18 bosons on Haldane's sphere at 2l = 10 with V₀, V₂ and V₄ repulsion

N = 18 bosons share the 11 orbitals of one Landau level on a sphere, a finite shell with l = 5. That is the value 2l = (2/3) N − 2 of the Read–Rezayi ν = 3/2 state. With n_m the number of pairs of angular momentum 2l − m (m even), and Haldane's pseudopotentials V_m as coefficients,
H = n₀ + n₂ + n₄.
Bound the ground-state energy E.

Bounds are rounded outwards (lower ones down, upper ones up), and the certificate's constant down. Gaps come from the printed numbers, and the shares of the excess are rounded to sum to 100%.

The 6 numbers n_m ≥ 0 sum to 153. Spread evenly over the pair states they give 118.23, the mean energy of all 1.3×10⁷ states. The occupations 90000000009 of the L_z orbitals give E ≤ 75.40. An unrestricted condensate (20 ms) gives E ≤ 79.71. The best vector in 246,448 occupation states (11 s) gives E ≤ 74.05. Gaps to the best upper bound are given as shares of the 44.18 gained below that mean.

Minimizing ⟨H⟩ over mean n_m, under conditions that every state obeys, bounds E from below. The rank-k density multipole has the square G_k = 18 + 2 Σ R_k(m) n_m ≥ 0, where the 6j symbol in R_k(m) = 11(−1)^m{5 5 10−m; 5 5 k} makes it a polynomial in x = (10 − m)(11 − m)/60 − 1: R₁ = x, R₂ = (60 x² + x − 20)/39.
With G₁ alone, the minimum 62.00 has n₀ = 62 and n₆ = 91, where R₁ ≈ 0.833, −0.667 and G₁ = 0. Dually, with rounded multipliers, every V_m ≥ 0.4444 + 0.6667 R₁, and Σ R_k n_m ≥ −9, so E ≥ 153·0.4444 − 9·0.6667 ≥ 61.99.
With G₁, …, G₄ alone, the minimum 65.21 has n₀ ≈ 65.22, n₆ ≈ 73.30 and n₁₀ ≈ 14.48, where R₄ ≈ 0.154, −0.457, 1.000 and G₁ = G₄ = 0. Dually, again with rounded multipliers, every V_m ≥ 0.4703 + 0.6098 R₁ + 0.1395 R₄, so E ≥ 153·0.4703 − 9·0.7493 ≥ 65.21.
With G₁, …, G₈ alone, the minimum 66.89 has n₀ ≈ 66.89, n₆ ≈ 55.28, n₈ ≈ 29.35 and n₁₀ ≈ 1.47, where R₇ ≈ 0.004, −0.410, 0.508, −1.000 and G₁ = G₄ = G₇ = 0.
Each row gives the bound, and the multipole that its minimum violates most, both from unrounded n_m.
conditions | E ≥ | gap | worst multipole | time
G_k, k ≤ 1 | 62.00 | 27% | G₇ = −56 | <1 ms
G_k, k ≤ 2 | 62.00 | 27% | G₇ = −56 | <1 ms
G_k, k ≤ 3 | 62.00 | 27% | G₇ = −56 | <1 ms
G_k, k ≤ 4 | 65.21 | 20% | G₇ = −71 | <1 ms
G_k, k ≤ 5 | 65.21 | 20% | G₇ = −71 | <1 ms
G_k, k ≤ 6 | 65.21 | 20% | G₇ = −71 | <1 ms
G_k, k ≤ 8 | 66.89 | 16% | all ≥ 0 | <1 ms

A rounded certificate for the full linear program subtracts
0.295 G₁ + 0.077 G₄ + 0.024 G₇
from H, leaving the constant −7.12800 and pair energies ≥ 0.48293. So E ≥ 153·0.48293 − 7.12800 ≥ 66.76. The best trial state's excess of 7.29 over that sits, by unrounded values, in G₄ (73%), n₄ (18%) and G₇ (6%), with the other 3% in smaller terms. The unrounded certificate, which isn't printed, proves the stronger 66.89.

In all, 66.89 ≤ E ≤ 74.05, with the lower bound from the unrounded certificate.

The mean n_m at each optimum, and the structure factor from all the unrounded n_m (uncertified):
m | x | spread evenly | linear program | best trial
0 | 0.83 | 48.68 | 66.89 | 71.73
2 | 0.20 | 39.41 | 0 | 0.33
4 | −0.30 | 30.14 | 0 | 2.00
6 | −0.67 | 20.86 | 55.28 | 18.87
8 | −0.90 | 11.59 | 29.35 | 44.22
10 | −1.00 | 2.32 | 1.47 | 15.86
G_k/18 for k = 1, …, 10, linear program: 0, 8.71, 3.63, 0, 3.30, 0.99, 0, 0.66, 4.05, 3.99.
Best trial: 0.00, 11.07, 0.34, 3.82, 0.86, 1.33, 0.99, 0.98, 0.80, 5.92.

Adding ⟨H⟩ ≤ 74.05 and extremizing each quantity proves that every ground state has 54.52 ≤ ⟨n₀⟩ ≤ 74.05, ⟨n₂⟩ ≤ 19.53, 115.13 ≤ ⟨G₂⟩ ≤ 209.20 and G₁ ≤ 24.3. As L(L + 1) = 30 G₁, its angular momentum is L ≤ 26, out of a possible 90.